Consistent marginals for the spin-2 XXZ chain with single-ion anisotropy

Each site n ∈ ℤ has a spin Sₙ of length 2 (ħ = 1), and

H = Σₙ [SˣₙSˣₙ₊₁ + SʸₙSʸₙ₊₁ + 2 SᶻₙSᶻₙ₊₁ − 0.5 (Sᶻₙ)²].

Bound the ground-state energy per site, e, by requiring a cluster's density matrix to look translation invariant.

Gaps and percentages come from the printed, rounded numbers.

On S₁S₂S₃, sharing each term equally among its copies gives

K = (1/2) (Sˣ₁Sˣ₂ + Sʸ₁Sʸ₂ + Sˣ₂Sˣ₃ + Sʸ₂Sʸ₃) + Sᶻ₁Sᶻ₂ + Sᶻ₂Sᶻ₃ − (1/6) [(Sᶻ₁)² + (Sᶻ₂)² + (Sᶻ₃)²],

whose translates add up to H. The lowest sectors of K begin at −6.705 for total Sᶻ = 0 (19 states), −8.256 for ±1 (18) and −10.34622 for ±2 (15). So e ≥ −10.3463 (bounds are verified and rounded outwards). Averaged over translations, the true state has the same reduced density matrix (marginal) on S₁S₂ and S₂S₃, and minimizing ⟨K⟩ under that condition raises the bound to −10.2470. To see what matters, each row below requires one more operator to have the same mean on all its copies in the cluster. Each was picked for its gain and simplicity, from up to 13 tried at that step.

operator | copies' means in the previous optimal density matrix | e ≥ | part of the full gain so far
(Sᶻₙ)² | 3.91, 3.82, 3.91 | −10.2481 | 99%

The multipliers of these conditions add terms that cancel between translates. Rounded, they give the certificate

K′ = 0.5 (Sˣ₁Sˣ₂ + Sʸ₁Sʸ₂) + 0.5 (Sˣ₂Sˣ₃ + Sʸ₂Sʸ₃) + Sᶻ₁Sᶻ₂ + Sᶻ₂Sᶻ₃ + 0.59 (Sᶻ₁)² − 1.68 (Sᶻ₂)² + 0.59 (Sᶻ₃)².

The lowest sectors of K′ begin at −10.045 for total Sᶻ = 0, −10.235 for ±1 and −10.2485 for ±2. So e ≥ −10.2485. The last row's −10.2481 uses the multipliers before rounding, and the full −10.2470 uses all the conditions, in separate certificates.

Matrix-product states of bond dimension χ give e ≤ −10.2373 (χ = 2), −10.2422 (χ = 4) and −10.24229 (χ = 8 to 32). The best product state found has −10.00000, so the correlation energy is about 0.24229. The table's three lower bounds impose no condition, equal means for the terms of H, and equal marginals. The gap from the third to −10.24229 is given relative to the correlation energy.

cluster | states | no condition | terms of H | marginals | gap | time
S₁S₂ | 25 | −10.623 | −10.623 | −10.623 | 157% | 0.07 s
S₁S₂S₃ | 125 | −10.3463 | −10.2481 | −10.2470 | 1.9% | 0.2 s
S₁…S₄ | 625 | −10.311 | −10.2471 | −10.2468 | 1.9% | 1 s

Hence −10.2468 ≤ e ≤ −10.24229. The lower bound comes from the marginals on S₁…S₄, by a separate certificate that is not printed. On S₁…S₄, operators outside H close 6% of the gap left at −10.2471.

uncertified mean | optimum on 3 spins | on 4 | trial state
SˣₙSˣₙ₊₁ + SʸₙSʸₙ₊₁ | −0.521 | −0.519 | −0.500
SᶻₙSᶻₙ₊₁ | −3.887 | −3.888 | −3.894
(Sᶻₙ)² | 3.903 | 3.904 | 3.909

The optimum has entropy 1.20 bits on S₁S₂S₃ but 1.24 on S₁S₂, a drop that no translation-invariant state can have. On S₁…S₄ the drop is 1.2 bits.

With coefficient g on O = (Sᶻₙ)², equal marginals within S₁S₂S₃ and freshly optimized trial states with χ ≤ 16 give:

g | e ≥ | e ≤ | product state | gap | ⟨O⟩ at the optimum | in the trial state
−0.25 | −9.2740 | −9.2673 | −9.0000 | 2.5% | 3.879 | 3.889
−0.5 | −10.2470 | −10.24229 | −10.00000 | 1.9% | 3.903 | 3.909
−0.75 | −11.2251 | −11.2216 | −11.0000 | 1.6% | 3.921 | 3.925
−1 | −12.2070 | −12.2042 | −12.0000 | 1.4% | 3.933 | 3.936
−1.5 | −14.1784 | −14.1767 | −14.0000 | 0.96% | 3.951 | 3.952